A sum of squares for a compass model in a field on an infinite chain of period two

Each site has a spin ½ with Pauli matrices X, Y, Z, and a string is a product of these. H is the sum of h over all shifts of the site numbers by multiples of 2. Enclose the ground-state energy per cell, e₀, for
  (a) h = −Z₁Z₂ − X₂X₃ − 2X₁ − 2X₂
  (b) h = −3Z₁Z₂ − 2X₂X₃ − 2Y₁ − 2Y₂

Bounds are rounded outwards (lower ones down, upper ones up). Unless stated otherwise, percentages come from the rounded numbers as printed.

(a) Giving each term its own lowest eigenvalue, e₀ ≥ −6. The aim is to write the energy as a constant plus squares A†A, whose means cannot be negative. H is unchanged by shifts. Average the ground state over them, and write ≃ between operators that then have equal means. In A†A, two strings with real coefficients leave a cross term only if they commute, and a relative factor i reverses that. Take
  A₁ = 5 − Z₁Z₂ − X₂X₃ − 2X₁ − 2X₂
    A₁² = 35 − 10Z₁Z₂ − 10X₂X₃ − 20X₁ − 20X₂ + 4X₁X₂X₃ + 4X₃ + 8X₁X₂ ≃ 35 − 10Z₁Z₂ − 10X₂X₃ − 16X₁ − 20X₂ + 4X₁X₂X₃ + 8X₁X₂
Let W = A₁², and compare it with the energy term by term:
operator | coefficient in W | in 10h
Z₁Z₂ | −10 | −10
X₂X₃ | −10 | −10
X₁ | −16 | −20
X₂ | −20 | −20
X₁X₂X₃ | 4 | 0
X₁X₂ | 8 | 0
1 | 35 | 0
So 10h ≃ W − 35 − 4X₁ − 4X₁X₂X₃ − 8X₁X₂. As ⟨W⟩ ≥ 0 and no string's mean exceeds 1 in size, e₀ ≥ (−35 − 4 − 4 − 8)/10 = −51/10 = −5.1.

For an upper bound, take the state (unnormalized, with Z = 1 on ↑), repeated every two sites:
  6|↑↑⟩ + 5|↑↓⟩ + 5|↓↑⟩ + 6|↓↓⟩ on sites 1 and 2, with ⟨X₁⟩ = ⟨X₂⟩ = 60/61, ⟨Z₁Z₂⟩ = 11/61
A term's mean is the product of its parts' means in the blocks. This gives ⟨h⟩ = −11/61 − (60/61)·(60/61) − 2·(60/61) − 2·(60/61) ≤ −5.0822.

Hence −5.1 ≤ e₀ ≤ −5.0822, a gap of 0.35% of the trial energy's depth below the spectrum's mean (at 0). A ring of 12 sites gives −5.083 (uncertified).

(b) Term by term, e₀ ≥ −9. Average as before. Take
  A₁ = 9 − 6Z₃Z₄ − 6Y₃ − 2iZ₂X₃ − 2iZ₃X₄ + iZ₁Y₂X₃ + 2iZ₃Y₄X₅
    A₁†A₁ = 166 − 108Z₃Z₄ − 108Y₃ − 24Z₂Y₃Z₄ − 24Y₄ + 12Z₁Y₂Y₃Z₄ − 24X₄X₅ + 24Z₂Z₃ − 24X₃X₄ − 12Z₁Y₂Z₃ + 24X₃Y₄X₅ ≃ 166 − 108Z₁Z₂ − 108Y₁ − 24Z₂Y₃Z₄ − 24Y₂ + 12Z₁Y₂Y₃Z₄ − 24X₂X₃ + 24Z₂Z₃ − 24X₁X₂ − 12Z₁Y₂Z₃ + 24X₁Y₂X₃
  A₂ = 8 − 3Z₁Z₂ − 6X₂X₃ − 6Y₂ + 2iX₁Z₂ + 2iX₂Z₃ − 2iX₂Y₃Z₄
    A₂†A₂ = 157 − 48Z₁Z₂ − 96X₂X₃ − 96Y₂ + 12Y₁ + 12Z₁Y₂Z₃ − 12Z₁Y₂Y₃Z₄ − 24X₁Y₂X₃ − 24Y₃ − 24Z₃Z₄ + 24X₁X₂ − 24Z₂Z₃ + 24Z₂Y₃Z₄ ≃ 157 − 72Z₁Z₂ − 96X₂X₃ − 96Y₂ − 12Y₁ + 12Z₁Y₂Z₃ − 12Z₁Y₂Y₃Z₄ − 24X₁Y₂X₃ + 24X₁X₂ − 24Z₂Z₃ + 24Z₂Y₃Z₄
Let W = A₁†A₁ + A₂†A₂:
operator | in W | in 60h
Z₁Z₂ | −108 − 72 = −180 | −180
X₂X₃ | −24 − 96 = −120 | −120
Y₁ | −108 − 12 = −120 | −120
Y₂ | −24 − 96 = −120 | −120
Z₂Y₃Z₄ | −24 + 24 = 0 | 0
Z₁Y₂Y₃Z₄ | 12 − 12 = 0 | 0
Z₂Z₃ | 24 − 24 = 0 | 0
X₁X₂ | −24 + 24 = 0 | 0
Z₁Y₂Z₃ | −12 + 12 = 0 | 0
X₁Y₂X₃ | 24 − 24 = 0 | 0
1 | 166 + 157 = 323 | 0
So 60h ≃ W − 323. As ⟨W⟩ ≥ 0, e₀ ≥ −323/60 ≥ −5.3834.

For an upper bound, start from the state with Y₁ = Y₂ = 1, repeated every two sites. With c = cos θ and s = sin θ, U = exp(iθG/2) has U†PU = cP + i·sPG if P anticommutes with G. Apply U, with all its repeats, in turn for
  G = X₁Z₂, c₁ = 4/5, s₁ = −3/5
  G = Z₂X₃, c₂ = 24/25, s₂ = 7/25
Only products of the fixed strings have nonzero means in the starting state, so ⟨Z₁Z₂⟩ = −s₁c₂ = 72/125, ⟨X₂X₃⟩ = c₁s₂ = 28/125, ⟨Y₁⟩ = ⟨Y₂⟩ = c₁c₂ = 96/125. This gives ⟨h⟩ = −3·(72/125) − 2·(28/125) − 2·(96/125) − 2·(96/125) = −5.248.

Hence −5.3834 ≤ e₀ ≤ −5.248, a gap of 2.6% of the trial energy's depth below the spectrum's mean (at 0). A ring of 12 sites gives −5.325. Of the unrounded lower bound's slack in that ring, in shares rounded to add up, the squares in turn hold 69%, 31%.